Tangent bounds for a 3D quantum dot with 6 electrons (4 up, 2 down) at coupling 8

In the 3D continuum and in oscillator units, 6 electrons (4 up, 2 down) have H = Σ (pᵢ² + rᵢ²)/2 + Σ 8/rᵢⱼ, with 15 pairs. Bound the lowest energy E.

Final and intermediate bounds are rounded outwards (lower ones down, upper ones up), with their coefficients rounded in the safe direction. Gaps come from the printed bounds.

1. No repulsion. The shells hold 1, 3 up and 1, 1 down, with four quanta in all, so E ≥ 4 + 9 = 13.

2. One tangent. 1/r is convex in r², so 1/r ≥ 3/(2d) − r²/(2d³) for any d > 0, which leaves a solvable oscillator. The sum of rᵢⱼ² is the particle number times the sum of squared distances from the centre of mass, so only the relative modes soften, to a frequency Ω. Here Ω² = 1 − 48/d³ and the constant is 180/d. Filling shells, the relative modes give at least (23/2)Ω. At and near the optimized d:
d = 3.8: Ω = √(1 − 48/3.8³) ≥ 0.3538 and E ≥ 3/2 + (23/2)·0.3538 + 180/3.8 ≥ 52.93
d = 4.7: Ω = √(1 − 48/4.7³) ≥ 0.7332 and E ≥ 3/2 + (23/2)·0.7332 + 180/4.7 ≥ 48.22

3. A tangent for each kind of pair. Take d = 3.7 for the eight ↑↓ pairs, 3.8 for the six ↑↑ pairs and 4 for the one ↓↓ pair.
The ↑ and ↓ clouds oscillate against each other at √(1 − 48/3.7³) ≥ 0.2288.
Within ↑ there are at least 15/2 quanta with zero-point motion, at √(1 − 32/3.8³ − 16/3.7³) ≥ 0.3177.
Within ↓ there are at least 5/2 quanta with zero-point motion, at √(1 − 16/4³ − 32/3.7³) ≥ 0.3438.
E ≥ 3/2 + (3/2)·0.2288 + (15/2)·0.3177 + (5/2)·0.3438 + 96/3.7 + 72/3.8 + 12/4 ≥ 52.97.

4. A determinant. Fill the unit oscillator's orbitals, labelled by Cartesian quanta: (0,0,0) (1,0,0) (0,1,0) (0,0,1) for spin up; (0,0,0) (0,1,0) for spin down. The pair distribution follows from the form factors ⟨a|e^(ik·r)|b⟩, quoted without e^(−x/2), where x = k²/2. Each mode contributes the Laguerre polynomial Lₙ(y) on the diagonal, and the squared modulus (m!/n!)y^(n−m)[Lₘ^(n−m)(y)]² between m < n quanta, with y half the square of that component of k. The squared form factors between different orbitals average to x/3 for (0,0,0)(1,0,0), (0,0,0)(0,1,0), (0,0,0)(0,0,1); x²/15 for (1,0,0)(0,1,0), (1,0,0)(0,0,1), (0,1,0)(0,0,1).
Averaged over directions, the square of the diagonal form factors' sum is 36 − 16x + 28x²/15.
Exchange removes the sum of all squared moduli, 4 + x² (spin up) and 2 + x²/5 (spin down).
Halving the rest, Σ⟨e^(ik·rᵢⱼ)⟩ = (15 − 8x + x²/3)e^(−x). By Fourier transformation, xʲe^(−x) adds to ⟨rˢ⟩ the Gaussian's value times (−s/2)(1 − s/2)…(j − 1 − s/2).
In Σ⟨1/rᵢⱼ⟩ the powers of x count as 1, 1/2, 3/4 times √(2/π), which gives (15 − 4 + 1/4)·√(2/π) ≤ 8.9763.
No particle can lose a quantum, so the centre of mass is in its ground state, and the relative motion has the oscillator energy 4 + 15/2 = 23/2, half of it kinetic.

5. The upper bound. Stretching only the relative coordinates by t gives ⟨H⟩ ≤ 3/2 + 23/(4t²) + 23t²/4 + 71.811/t. At t = 1.9, E ≤ 61.65.

Result: 52.97 ≤ E ≤ 61.65. Relative to the trial energy's rise above step 1, 48.65, the gaps are 17.9% (one tangent) and 17.8% (tangents by spin). The trial state's pairs have an rms distance of 1.9·√(6·(23/2)/15) ≈ 4.08 and a mean 1/r of 0.315, where step 2's tangent at d = 3.8 credits them with 0.243.

The single tangent and the same determinant at other couplings, with gaps relative to the upper bound's rise above 13:
Coupling 1.6: 23.093 ≤ 3/2 + (23/2)·√(1 − 9.6/2.6³) + 36/2.6 ≤ E ≤ 3/2 + (23/4)(1.27² + 1/1.27²) + 14.36208/1.27 ≤ 25.648, a gap of 20.2%
Coupling 4.8: 39.352 ≤ 3/2 + (23/2)·√(1 − 28.8/3.3³) + 108/3.3 ≤ E ≤ 3/2 + (23/4)(1.63² + 1/1.63²) + 43.08624/1.63 ≤ 45.375, a gap of 18.6%
Coupling 12: 67.89 ≤ 3/2 + (23/2)·√(1 − 72/4.25³) + 270/4.25 ≤ E ≤ 3/2 + (23/4)(2.14² + 1/2.14²) + 107.7156/2.14 ≤ 79.43, a gap of 17.4%
Coupling 20: 93.8 ≤ 3/2 + (23/2)·√(1 − 120/5³) + 450/5 ≤ E ≤ 3/2 + (23/4)(2.5² + 1/2.5²) + 179.526/2.5 ≤ 110.17, a gap of 16.8%
Coupling 40: 147.00 ≤ 3/2 + (23/2)·√(1 − 240/6.24³) + 900/6.24 ≤ E ≤ 3/2 + (23/4)(3.2² + 1/3.2²) + 359.052/3.2 ≤ 173.15, a gap of 16.3%

Second case. 6 electrons (4 up, 2 down) have H = Σ (pᵢ² + rᵢ²)/2 + Σ 1/rᵢⱼ, with 15 pairs.

1. No repulsion. As in the last case.

2. One tangent. Here Ω² = 1 − 6/d³ and the constant is 22.5/d. Filling shells, the relative modes give at least (23/2)Ω. At and near the optimized d:
d = 2.2: Ω = √(1 − 6/2.2³) ≥ 0.6606 and E ≥ 3/2 + (23/2)·0.6606 + 22.5/2.2 ≥ 19.324
d = 2.45: Ω = √(1 − 6/2.45³) ≥ 0.7694 and E ≥ 3/2 + (23/2)·0.7694 + 22.5/2.45 ≥ 19.531
d = 3.1: Ω = √(1 − 6/3.1³) ≥ 0.8936 and E ≥ 3/2 + (23/2)·0.8936 + 22.5/3.1 ≥ 19.034

3. A tangent for each kind of pair. Take d = 2.36 for the eight ↑↓ pairs, 2.5 for the six ↑↑ pairs and 2.6 for the one ↓↓ pair.
The ↑ and ↓ clouds oscillate against each other at √(1 − 6/2.36³) ≥ 0.7372.
Within ↑ there are at least 15/2 quanta with zero-point motion, at √(1 − 4/2.5³ − 2/2.36³) ≥ 0.7693.
Within ↓ there are at least 5/2 quanta with zero-point motion, at √(1 − 2/2.6³ − 4/2.36³) ≥ 0.7628.
E ≥ 3/2 + (3/2)·0.7372 + (15/2)·0.7693 + (5/2)·0.7628 + 12/2.36 + 9/2.5 + 1.5/2.6 ≥ 19.544.

4. A determinant. As in the last case.

5. The upper bound. Stretching only the relative coordinates by t gives ⟨H⟩ ≤ 3/2 + 23/(4t²) + 23t²/4 + 8.9763/t. At t = 1.18, E ≤ 21.243.

Result: 19.544 ≤ E ≤ 21.243. Relative to the trial energy's rise above step 1, 8.243, the gaps are 20.8% (one tangent) and 20.6% (tangents by spin). The trial state's pairs have an rms distance of 1.18·√(6·(23/2)/15) ≈ 2.53 and a mean 1/r of 0.507, where step 2's tangent at d = 2.45 credits them with 0.395.

The single tangent and the same determinant at other couplings, with gaps relative to the upper bound's rise above 13:
Coupling 0.2: 14.3780 ≤ 3/2 + (23/2)·√(1 − 1.2/2.2³) + 4.5/2.2 ≤ E ≤ 3/2 + (23/4)(1.04² + 1/1.04²) + 1.79526/1.04 ≤ 14.7617, a gap of 21.8%
Coupling 0.6: 17.020 ≤ 3/2 + (23/2)·√(1 − 3.6/2.33³) + 13.5/2.33 ≤ E ≤ 3/2 + (23/4)(1.11² + 1/1.11²) + 5.38578/1.11 ≤ 18.104, a gap of 21.2%
Coupling 1.5: 22.513 ≤ 3/2 + (23/2)·√(1 − 9/2.6³) + 33.75/2.6 ≤ E ≤ 3/2 + (23/4)(1.25² + 1/1.25²) + 13.46445/1.25 ≤ 24.936, a gap of 20.3%
Coupling 2.5: 28.060 ≤ 3/2 + (23/2)·√(1 − 15/2.8³) + 56.25/2.8 ≤ E ≤ 3/2 + (23/4)(1.4² + 1/1.4²) + 22.44075/1.4 ≤ 31.733, a gap of 19.6%
Coupling 5: 40.265 ≤ 3/2 + (23/2)·√(1 − 30/3.3³) + 112.5/3.3 ≤ E ≤ 3/2 + (23/4)(1.65² + 1/1.65²) + 44.8815/1.65 ≤ 46.468, a gap of 18.5%